Free energy of the spin-½ XYZ model on the kagome lattice with two types of bond at T = 16

The infinite kagome lattice has sites A, B and C in each cell (x,y). With a bare letter meaning cell 0, the bonds of type 1 are the translates of A–B, A–C and B–C; those of type 2 are the translates of A–B(−1,0), A–C(0,−1) and B–C(1,−1). Each site has Pauli matrices X, Y, Z, and H is the sum of −XᵢXⱼ − 2 YᵢYⱼ − 4 ZᵢZⱼ over bonds of type 1 and −2 XᵢXⱼ − 4 YᵢYⱼ − 8 ZᵢZⱼ over bonds of type 2. Bound f = −T ln tr e^(−H/T) per site.

Bounds are rounded outwards (lower ones down, upper ones up). Gaps and their scale Δ come from the printed numbers, and Δ is rounded up.

Cover the lattice with copies of a tile of N sites. The product of their Gibbs states gives Nf ≤ −T ln tr e^(−H_tile/T) + ⟨cut bonds⟩ (Gibbs–Bogoliubov). For a lower bound, put bonds related by H's symmetries in one class, and divide each coupling in the tile by the share of its class that the tiles keep. H is then the mean of that tiling's symmetric images, and as f is concave in H, Nf is at least the scaled tile's free energy.

The tile 1 = C(0,−1), 2 = B(−1,0), 3 = A has these levels.
even number of ↓: on ↑↑↑, ↑↓↓, ↓↑↓, ↓↓↑, [−24, 2, 2, 2; 2, 8, −6, −6; 2, −6, 8, −6; 2, −6, −6, 8] gives −14 − 4√7, −14 + 4√7, 14 (×2)
odd number of ↓: on ↑↑↓, ↑↓↑, ↓↑↑, ↓↓↓, [8, −6, −6, 2; −6, 8, −6, 2; −6, −6, 8, 2; 2, 2, 2, −24] gives −14 − 4√7, −14 + 4√7, 14 (×2)
The trace is 2e^(1.5364378) + 2e^(0.213562) + 4e^(−7/8) ≈ 13.43962, and the cut bonds average zero, so f ≤ −13.8571. It lacks a class of bond, and so gives no lower bound.

These are the bounds from the tiles found to keep the most squared coupling, with times that leave out that search.
N | bonds kept | f ≥ | f ≤ | time
3 | 3 of 6 | – | −13.8571 | 0.01 s
6 | 7 of 12 | −16.2314 | −13.9491 | 0.02 s
9 | 12 of 18 | −15.6699 | −14.0651 | 0.1 s

Now order the sites by y, then x, then letter. Give each a shield, a few earlier sites, and let h be its bonds to earlier sites. By strong subadditivity, f is at least the mean over sites of ⟨h⟩ − T[S(site and shield) − S(shield)]. Each term alone is at least −T ln λmax(R), where R is e^(−h/T) traced over the site.
A has the earlier neighbours B(−1,0), C(0,−1), and R has eigenvalues 2.000, 2.258, 3.090, 3.299. Its shield then grows by C(1,−1), C(−1,0), C(2,−1).
B has the earlier neighbours A, C(1,−1), and R has eigenvalues 2.074, 2.208, 2.609, 2.709. Its shield then grows by C(2,−1), C(−1,0), C(3,−1).
C has the earlier neighbours B, A, and R has eigenvalues 2.000, 2.070, 2.262, 2.310. Its shield then grows by C(−1,0), C(2,−1), C(1,−1).
So −(16/3) ln(3.299 × 2.709 × 2.310) gives f ≥ −16.15. The Markov entropy decomposition instead minimizes that mean over density matrices that agree wherever their images under H's symmetries overlap, with shields grown to k sites. Its gap to the best tiling's f ≤ −14.0651 is given relative to Δ = 3.49, the most that the best lower bound lets f lie below −T ln 2.
k | unknown averages | f ≥ | gap/Δ | time
2 | 9 | −14.9439 | 25% | 0.1 s
3 | 84 | −14.6917 | 18% | 0.2 s
4 | 324 | −14.6110 | 16% | 0.7 s
5 | 1368 | −14.5770 | 15% | 11 s

These are some uncertified averages in the density matrices that attain those bounds, with a dash where none of them holds the sites.
average | k = 2 | k = 3 | k = 5
⟨XX⟩ on A, B | 0.014 | 0.015 | 0.022
⟨YY⟩ on A, B | 0.102 | 0.073 | 0.096
⟨ZZ⟩ on A, B | 0.501 | 0.393 | 0.330
⟨XX⟩ on A, B(−1,0) | −0.007 | −0.008 | −0.007
⟨YY⟩ on A, B(−1,0) | 0.166 | 0.173 | 0.174
⟨ZZ⟩ on A, B(−1,0) | 0.590 | 0.608 | 0.589
⟨ZZ⟩ on A, C(1,−1) | 0.790 | 0.371 | 0.242
⟨ZZ⟩ on B(−1,0), C(1,−1) | – | 0.383 | 0.207
⟨ZZ⟩ on C(0,−1), C(1,−1) | – | 0.378 | 0.199

With translations as the only lattice symmetry, k = 3 gives −14.7325. For comparison, the high-temperature series −T ln 2 − (105/2)T⁻¹ − 147T⁻² + (19537/12)T⁻³ is no bound. It is set beside the bounds on f here.
T | k = 3 ≥ | tiles ≤ | series
64 | −45.214 | −45.100 | −45.211
32 | −23.929 | −23.687 | −23.915
16 | −14.692 | −14.065 | −14.548
8 | −12.265 | −10.654 | −11.225
4 | −12.124 | −9.821 | 0.354